Certified bond orders and spin densities of a seven-site cluster with 12 bonds in the Hubbard model

The seven sites have one orbital each, and the 12 bonds are 1–2–3–4–5–6, 1–3, 1–4, 1–6, 2–4, 2–6, 2–7 and 3–6. The Hamiltonian is H = −t Σ hᵢⱼ + U Σ nᵢ↑nᵢ↓, where hᵢⱼ = Σσ (c†ᵢσ cⱼσ + h.c.) hops along a bond. Here t = −1 and U = 2, so energies are in units of |t|.

Consider the lowest state of this finite lattice model with nine electrons and total spin S = Sᶻ = 1/2, or the equal mixture if there are several. We bound its expectation values of 12 local operators X, such as h₂₄, Sᶻ₄, n₇↑n₇↓ and S₂·S₇. A bond's order is ⟨hᵢⱼ⟩/2.

Bounds are rounded outwards (lower ones down, upper ones up, after a tiny safety margin that can shift even round values). Ratios and percentages come from the printed numbers.

The one-electron levels are −2.316, −1.456, −1, 0, 0.229, 0.668 and 3.875, so nine free electrons leave an open shell, with one in the orbital at 0.229. Site by site, the frontier orbital is (0.36, −0.14, 0.36, −0.07, −0.59, −0.07, −0.61) at 0.229. A Lanczos vector of spin 1/2 over 735 determinants shows that the lowest doublet has ⟨H⟩ ≤ −3.8947, against −3.7475 for the best determinant found, a correlation energy of 0.1472. So that doublet's ⟨X⟩ lies between the least and greatest values over all moments that obey its ceiling on ⟨H⟩, make ⟨A†B⟩ a positive semidefinite matrix, and have ⟨A†Z⟩ = 0 for Z = Σnᵢ − 9 and the total Sᶻ − 1/2 and S⁺. They are also invariant under the four permutations of the sites that preserve H. A and B run over 1, cᵢσ, nᵢ, nᵢ↑nᵢ↓, cᵢ↑cᵢ↓ and the spins Sᵢ and the families below, together with adjoints, spin-rotated images and i ↔ j.

level | added | moments | ⟨H⟩ ≥ | room under the ceiling | room/correlation energy | seconds for all X
1 | nᵢ↓cᵢ↑ on the 7 sites | 233 | −4.3793 | 0.4846 | 329% | 1.2
2 | Sᶻᵢcⱼ↑ + S⁻ᵢcⱼ↓ on the 12 bonds | 575 | −4.0385 | 0.1438 | 98% | 7.9
3 | Sᶻᵢcₖ↑ + S⁻ᵢcₖ↓ on the 8 pairs i, k two bonds apart; c†ᵢσ cⱼσ′ and cᵢσ cⱼσ′ on the 12 bonds; c†ⱼ↓cᵢ↑cᵢ↓ on the 12 bonds | 1745 | −3.9302 | 0.0355 | 24% | 110
4 | stationarity conditions, ⟨[H, A†B]⟩ = 0, true of any eigenstate, for A and B of the form cᵢ↑ or nᵢ↓cᵢ↑ | 1777 | −3.9268 | 0.0321 | 22% | 120

Each end of each interval on ⟨X⟩ has its own verified certificate.

X | free electrons | level 1 | level 2 | level 3 | level 4 | symmetry-averaged trial state
h₁₂ | −0.800 | [−1.18, −0.19] | [−1.08, −0.54] | [−0.984, −0.755] | [−0.918, −0.807] | −0.889
h₁₃ | −1.050 | [−1.51, −0.35] | [−1.21, −0.67] | [−1.083, −0.822] | [−1.016, −0.888] | −0.943
h₁₄ | −0.636 | [−0.89, −0.29] | [−0.81, −0.47] | [−0.741, −0.591] | [−0.702, −0.632] | −0.683
h₂₄ | −0.444 | [−0.94, −0.01] | [−0.72, −0.17] | [−0.604, −0.336] | [−0.548, −0.400] | −0.490
h₂₇ | −1.364 | [−1.73, −0.13] | [−1.51, −0.58] | [−1.207, −0.760] | [−1.125, −0.857] | −0.949
h₂₄ − h₂₇ | 0.920 | [−0.57, 1.50] | [−0.03, 1.20] | [0.202, 0.819] | [0.318, 0.708] | 0.459
Sᶻ₄ | 0.002 | [−0.21, 0.33] | [−0.16, 0.31] | [0.071, 0.277] | [0.085, 0.271] | 0.262
Sᶻ₇ | 0.186 | [−0.25, 0.50] | [−0.24, 0.44] | [−0.148, 0.234] | [−0.140, 0.213] | −0.058
n₁↑n₁↓ | 0.540 | [0.22, 0.74] | [0.44, 0.67] | [0.498, 0.615] | [0.528, 0.584] | 0.564
n₇↑n₇↓ | 0.157 | [−0.01, 0.72] | [0.03, 0.44] | [0.103, 0.313] | [0.146, 0.250] | 0.199
S₂·S₇ | −0.172 | [−0.65, 0.65] | [−0.38, 0.02] | [−0.216, −0.036] | [−0.188, −0.062] | −0.103
S₄·S₅ | −0.081 | [−0.67, 0.60] | [−0.40, 0.11] | [−0.241, 0.067] | [−0.224, 0.056] | −0.012

Level 3 proves that ⟨h₂₄⟩ > ⟨h₂₇⟩. No level proves that the interaction raises ⟨n₇↑n₇↓⟩, that the interaction raises ⟨S₂·S₇⟩ or that the spin density on site 7 is negative, as in the trial state. Subtracting level 4's intervals of h₂₄ and h₂₇ would give [0.309, 0.725], 1.07 times as wide as bounding the difference itself. Stationarity narrows the intervals by 8% for Sᶻ₇ up to 53% for h₁₄.

A worse trial state raises the ceiling. At level 3 the interval for h₂₇ then grows like this:

ceiling raised by | room | interval | width/√room
0 | 0.0355 | [−1.207, −0.760] | 2.4
0.04 | 0.0755 | [−1.316, −0.655] | 2.4
0.1 | 0.1355 | [−1.443, −0.537] | 2.5
0.5 | 0.5355 | [−1.888, −0.031] | 2.5

From the first row to the third, the width goes as the room to the power 0.53, near the ½ expected if the least energy at fixed ⟨X⟩ is quadratic in ⟨X⟩.